Relaxation rate of a facilitated spin chain with a softened constraint

In equilibrium the sites of an infinite chain independently hold 0 or 1, with probabilities 4/5 and 1/5. Site i is redrawn at rate 1 if all of {i + 1, i + 2} are 1, and at rate 1/100 otherwise. Bound the generator's gap Δ.

All bounds are rounded outwards (lower ones down, upper ones up). The percentage width comes from the printed bounds, as does the percentage after “at least”, which is rounded down.

Minus the generator is H = Σhᵢ, where hᵢ = g(1 − average over site i), and the rate g depends on the context, which is written with a dot for that site. Comparison with independent sites gives Δ ≥ 1/100.

On 2 free sites (in parentheses) between fixed ones, the nonzero blocks of H are
(00,01,10,11)00 (and 1 more with this spectrum): [[2,−1,−1,0], [−4,5,0,−1], [−4,0,5,−1], [0,−4,−4,8]]/500, eigenvalues 0, 1/100 (×2), 1/50
(00,01,10,11)10: [[2,−1,−1,0], [−4,104,0,−100], [−4,0,5,−1], [0,−400,−4,404]]/500, characteristic polynomial x(100x − 1)(12500x² − 12750x + 151), eigenvalues 0, 1/100, 0.0120, 1.01
(00,01,10,11)11: [[101,−100,−1,0], [−400,500,0,−100], [−4,0,104,−100], [0,−400,−400,800]]/500, characteristic polynomial x(x − 1)(500x² − 1005x + 109), eigenvalues 0, 0.115, 1, 1.89

On 3 free sites, the slowest blocks of H are
(000,001,010,011,100,101,110,111)00 (and 1 more with this spectrum): [[3,−1,−1,0,−1,0,0,0], [−4,6,0,−1,0,−1,0,0], [−4,0,6,−1,0,0,−1,0], [0,−4,−4,108,0,0,0,−100], [−4,0,0,0,6,−1,−1,0], [0,−4,0,0,−4,9,0,−1], [0,0,−4,0,−4,0,9,−1], [0,0,0,−400,0,−4,−4,408]]/500, eigenvalues 0, 1/100 (×2), 0.0106, 1/50 (×2), 0.0234, …
(000,001,010,011,100,101,110,111)10: [[3,−1,−1,0,−1,0,0,0], [−4,105,0,−100,0,−1,0,0], [−4,0,6,−1,0,0,−1,0], [0,−400,−4,504,0,0,0,−100], [−4,0,0,0,6,−1,−1,0], [0,−4,0,0,−4,108,0,−100], [0,0,−4,0,−4,0,9,−1], [0,0,0,−400,0,−400,−4,804]]/500, eigenvalues 0, 1/100, 0.0119, 0.0120, 0.0220, …

Upper bounds. A test function Σₓe^(ikx)uₓ gives Δ ≤ f/S, its Dirichlet form over its variance, per site. Below, [w] is 1 where the string w occurs and 0 elsewhere. For u = [00000] at k = 0, f sums probability × rate × |change|² over one direction of each move that contributes: 0000(1→0)0000 0.0336 × 1/125 × 25; 0000(1→0)0001 0.00839 × 1/125 × 16; 0000(1→0)001 0.0105 × 1/125 × 9; 0000(1→0)01 0.0131 × 1/125 × 4; 0000(1→0)10 0.0131 × 1/125 × 1; 0000(1→0)11 256/78125 × 4/5 × 1; 1000(1→0)0000 0.00839 × 1/125 × 16; 1000(1→0)0001 0.00210 × 1/125 × 9; 1000(1→0)001 0.00262 × 1/125 × 4; 1000(1→0)01 256/78125 × 1/125 × 1; 100(1→0)0000 0.0105 × 1/125 × 9; 100(1→0)0001 0.00262 × 1/125 × 4; 100(1→0)001 256/78125 × 1/125 × 1; 10(1→0)0000 0.0131 × 1/125 × 4; 10(1→0)0001 256/78125 × 1/125 × 1; 1(1→0)0000 256/15625 × 1/125 × 1. S is the Fourier sum of the covariances at all distances, and both come from unrounded values. The best few distinct bounds from each length of string, with k the best multiple of π/2 or π/3 for each u:
u | mean | covariance at distance 0, 1, … | k | S | f | Δ ≤
[0] | 4/5 | 4/25 | 0 | 4/25 | 124/15625 | 31/625
[00] | 16/25 | 144/625, 64/625 | 0 | 272/625 | 756/78125 | 0.0223
[10] | 4/25 | 84/625, −16/625 | π | 116/625 | 264/78125 | 66/3625
[000] | 64/125 | 0.250, 0.147, 0.0655 | 0 | 2112/3125 | 4576/390625 | 13/750
[010] | 16/125 | 0.112, −256/15625, 64/15625 | π | 0.1526 | 0.002632 | 0.0173
[0000] | 256/625 | 0.242, 0.160, 0.0944, 0.0419 | 0 | 0.834 | 0.0134 | 0.0161
[00000] | 1024/3125 | 0.220, 0.155, 0.102, 0.0604, … | 0 | 0.909 | 0.0145 | 0.0160
[000000] | 0.262 | 0.193, 0.141, 0.0991, 0.0655, … | 0 | 0.916 | 0.0149 | 0.0163
Optimizing u on 2, 3, 7, 9 sites (2, 4, 64, 256 parameters, 0.3 s) gives Δ ≤ 0.018205, 0.0149, 0.01147, 0.011421.

Lower bounds. Let εₘ be the least nonzero level of m consecutive terms with the worst fixed boundary. Terms more than 2 apart commute, so their products are ≥ 0, and ‖h‖ ≤ 1. Squaring the block and adding its translates, as Knabe did, then gives Δ ≥ (mεₘ − 2²)/(m − 2), which no length below makes positive. More flexibly, a semidefinite program makes Σᵢⱼhᵢhⱼ/(m − |i − j|) − γΣhᵢ/m + Y⊗1 − 1⊗Y ≥ 0 on the block, where Y acts on the excited states of m − 1 terms, within each class of strings that they connect. Over all translates Y cancels and only distant products are missing, so H² ≥ γH and Δ ≥ γ.
m | largest matrix | εₘ ≥ | that boundary | unknowns in Y | γ | seconds
3 | 8 | 1/100 | …00 | 24 | fails (≈ −0.57) | 0.01
4 | 16 | 1/100 | …00 | 112 | fails (≈ −0.076) | 0.02
5 | 32 | 1/100 | …00 | 480 | 0.00537 | 0.09
6 | 64 | 1/100 | …00 | 1984 | 0.01103 | 2
7 | 128 | 0.0099999 | …00 | 8064 | 0.011347 | 86
8 | 256 | 0.0099999 | …00 | – | not run | 0.1

What mattered at m = 6. Each version of that inequality is limited by a worst block state (uncertified), whose products at distance 0, 1, … add up to about the best γ, in units of its energy. With Y = 0 it has ≈0, ≈0, ≈0, 62, 2, 36% of its energy on successive terms, whereas Y forces equal shares.
version | % of its energy in the leading contexts | products by distance | γ
Y = 0 | ·11: 80, ·00: 10, ·10: 7, ·01: 3 | 0.804, −0.018, −1.039, ≈0, ≈0, ≈0 | none
no products beyond distance 2 | ·11: 40, ·00: 26, ·10: 25, ·01: 9 | 0.407, −0.218, −0.292 | none
full | ·00: 70, ·10: 17, ·01: 9, ·11: 4 | 0.0464, −0.0223, −0.0190, 0.0048, 0.0008, 0.0002 | 0.01103

So 0.011347 ≤ Δ ≤ 0.011421, a width of 0.65% of the upper bound. The level ε₈ ≤ 0.0100001, with ≈0, ≈0, ≈0, ≈0, ≈0, ≈0, 40, 60% of its energy on successive terms (averaged over its degenerate states), lies at least 11% below Δ: the ends put it inside the bulk gap.